Casimir bounds for Ni₈ as an 8-site fragment of the face-centred cubic lattice

All 8 sites are Ni²⁺ (s = 1). H = Σ J Sᵢ·Sⱼ over 16 bonds (model values, cm⁻¹):
J = 12 on 1–2, 1–3, 1–5, 2–3, 2–7, 3–4, 3–5, 3–6, 3–7, 3–8, 4–6, 4–8, 5–7, 5–8, 6–8, 7–8
Bound E₀, the lowest of its 6561 energies, by splitting H into solvable pieces.

Bounds are rounded outwards (lower ones down, upper ones up). Gaps, the slack and its shares come from the printed numbers.

If H is a sum of pieces, E₀ is at least the sum of their lowest eigenvalues. S(A) sums the spins on the sites A, so S(A)² = Σ s(s+1) + 2Σ Sᵢ·Sⱼ. Two such spins of sizes a and b, coupled to c (written a ⊗ b → c), have S(A)·S(B) = [c(c+1) − a(a+1) − b(b+1)]/2. Images are under the 4 symmetries generated by (1 2)(5 7) and (4 6).

Minimizing each bond, E₀ ≥ −16×12×1×(1 + 1) = −384. That would need S₃·S(1,2,4…8) = −7×2 = −14, below its minimum −8.

A star is a site with some of its neighbours. A linear program shares the couplings among stars:
  6 S₃·S(1,2,4…8) ≥ −6×1×(7 + 1) = −48
  6 S₈·S(3…7) ≥ −6×1×(5 + 1) = −36
  6 S₅·S(1,3,7,8) ≥ −6×1×(4 + 1) = −30; likewise S₇·S(2,3,5,8)
  6 S₁·S(2,3,5) ≥ −6×1×(3 + 1) = −24; likewise S₂·S(1,3,7)
  6 S₄·S(3,6,8) ≥ −6×1×(3 + 1) = −24; likewise S₆·S(3,4,8)
Pairs in several pieces get their full J: 2×6 = 12 on 1–2, 1–3, 1–5, 3–4, 3–5, 3–8, 4–6, 4–8, 5–7, 5–8 (and pairs equivalent by symmetry). So E₀ ≥ −48 − 36 − 2×30 − 2×24 − 2×24 = −240. No weights do better: ⟨Sᵢ·Sⱼ⟩ = −2 on 1–2, 3–8, 4–6, 5–7; −1 on 1–3, 1–5, 2–3, 2–7, 3–4, 3–5, 3–6, 3–7, 4–8, 5–8, 6–8, 7–8 obeys all such inequalities at this energy. But it makes S(3,4,6,8)² = 8 + 2×(−4×1 − 2×2) = −8, below its minimum 0.

Adding triangles and tetrahedra:
  6 S(3,4,6,8)² ≥ 0
  2 S(3,5,7,8)² ≥ 0
  4 S₁·S(2,5) ≥ −4×1×(2 + 1) = −12; likewise S₂·S(1,7)
  2 S(1,2,3)² ≥ 0
  4 S(1,3,5)² ≥ 0; likewise S(2,3,7)²
  4 S(5,7,8)² ≥ 0
  −4 S₃·S₈ ≥ −4×1×1 = −4
Pairs in several pieces get their full J: 3×4 = 12 on 1–2; 8 + 4 = 12 on 1–3, 1–5, 3–5, 5–7, 5–8; 12 + 4 − 4 = 12 on 3–8 (and pairs equivalent by symmetry). Subtract the squares' s(s+1) terms, 74×2 = 148. So E₀ ≥ −2×12 − 4 − 148 = −176. Bicliques such as S(3,8)·S(4,5,6,7) gain nothing.

S(A)², S(B)² and S(A)·S(B) commute, so mixed pieces are solvable too, bonded or not:
  12 S₃·S(1,2,4…8) + 3.15 S(1,2,4…8)² is least at 1 ⊗ 1 → 0: 12×(−2) + 3.15×2 = −17.7
  −6.3 S(4,6)·S(1,2,5,7) + 1.35 S(4,6)² + 2.85 S(1,2,5,7)² is least at 2 ⊗ 2 → 4: −6.3×4 + 1.35×6 + 2.85×6 = 0
  −6.3 S₁·S(7,8) + 2.85 S(7,8)² is least at 1 ⊗ 1 → 2: −6.3×1 + 2.85×2 = −0.6 [2 images]
  5.7 S₈·S(4,6) + 1.5 S(4,6)² is least at 1 ⊗ 1 → 0: 5.7×(−2) + 1.5×2 = −8.4
  −5.7 S₁·S₇ ≥ −5.7×1×1 = −5.7; likewise S₂·S₅
Pairs in several pieces get their full J: 6.3 + 5.7 = 12 on 1–2, 1–5, 4–8, 5–7, 5–8; 6.3 − 6.3 = 0 on 1–4, 1–8, 4–5; 6.3 + 5.7 − 5.7 − 6.3 = 0 on 1–7; 6.3 + 3 + 2.7 = 12 on 4–6 (and pairs equivalent by symmetry). Subtract the squares' s(s+1) terms, 50.55×2 = 101.1. So E₀ ≥ −17.7 − 2×0.6 − 8.4 − 2×5.7 − 101.1 = −139.8.

Any state's mean energy bounds E₀ from above. A collinear state with 2, 3, 4, 5 down frustrates 2–3, 3–4, 3–5, 6–8, 7–8 and gives −11×12 + 5×12 = −72. In a coupled state Sᵢ acts as gᵢS(A) (projection theorem), with g = 1 at first. Joining A to B adds the energy K times the product S(A)·S(B), where K = Σ J gᵢgⱼ over the bonds between them:
  Align S(1,7) to 2: g = 1/2.
  Align S(2,5) to 2: g = 1/2.
  Align S(3,8) to 2: g = 1/2, inner bonds 12×1 = 12.
  Align S(4,6) to 2: g = 1/2, inner bonds 12×1 = 12.
  S(1,7) with S(2,5), 2 ⊗ 2 → 1: product (2 − 6 − 6)/2 = −5, K = 4×12×(1/2)×(1/2) = 12, energy −60; g scales by 1/2 and 1/2.
  S(1,2,5,7) with S(4,6), 1 ⊗ 2 → 3: product (12 − 2 − 6)/2 = 2, K = 0, energy 0; g scales by (2 + 2)/12 = 1/3 and 2/3.
  S(1,2,4,5,6,7) with S(3,8), 3 ⊗ 2 → 1: product (2 − 12 − 6)/2 = −8, K = 6×12×(1/12)×(1/2) + 4×12×(1/3)×(1/2) = 11, energy −88.
So E₀ ≤ 2×12 − 60 − 88 = −124, with S = 1.

method | certified E₀ | relative gap to −128.43
16 bonds | ≥ −384.00 | 199%
+ 184 stars | ≥ −240.00 | 87%
+ 13 triangles and tetrahedra | ≥ −176.00 | 37%
+ 26 bicliques | ≥ −176.00 | 37%
7 pieces as above | ≥ −139.80 | 8.9%
best mixed pieces found (0.1 s) | ≥ −137.35 | 6.9%
SDP, ⟨O†O⟩ ≥ 0 for O linear in the spins (14 moments, <0.1 s) | ≥ −176.14 | 37%
SDP, O quadratic (168 moments, 0.1 s) | ≥ −131.99 | 2.8%
collinear | ≤ −72.00 | 44%
coupled | ≤ −124.00 | 3.4%
diagonalization (blocks ≤ 280, <0.1 s) | −128.44 to −128.43 | 0

Uncertified ⟨Sᵢ·Sⱼ⟩, averaged over images, in the ground state (coupled state in brackets): −1.498 (−1.250) on 1–2, −0.081 (−0.333) on 1–3, −1.253 (−1.250) on 1–5, −1.302 (−1.333) on 3–4, −0.606 (−0.333) on 3–5, 0.977 (1.000) on 3–8, 1.000 (1.000) on 4–6, −1.368 (−1.333) on 4–8, −0.747 (−1.250) on 5–7, −0.608 (−0.333) on 5–8. The last split's slack, −128.43 + 139.8 = 11.37, divides among its pieces by how far their means in that state (from unrounded correlations) exceed their minima:
piece | mean | minimum | share with images
−6.3 S₁·S(7,8) + 2.85 S(7,8)² | 2.4 | −0.6 | 53%
5.7 S₈·S(4,6) + 1.5 S(4,6)² | −6.6 | −8.4 | 16%
−6.3 S(4,6)·S(1,2,5,7) + 1.35 S(4,6)² + 2.85 S(1,2,5,7)² | 1.6 | 0 | 14%
−5.7 S₁·S₇ | −5.02 | −5.7 | 12%
12 S₃·S(1,2,4…8) + 3.15 S(1,2,4…8)² | −17.10 | −17.7 | 5%

Diagonalization finds S = 1 for the ground state. It puts other total spins, led by 0, above −128.16, so at least 0.27 cm⁻¹ higher.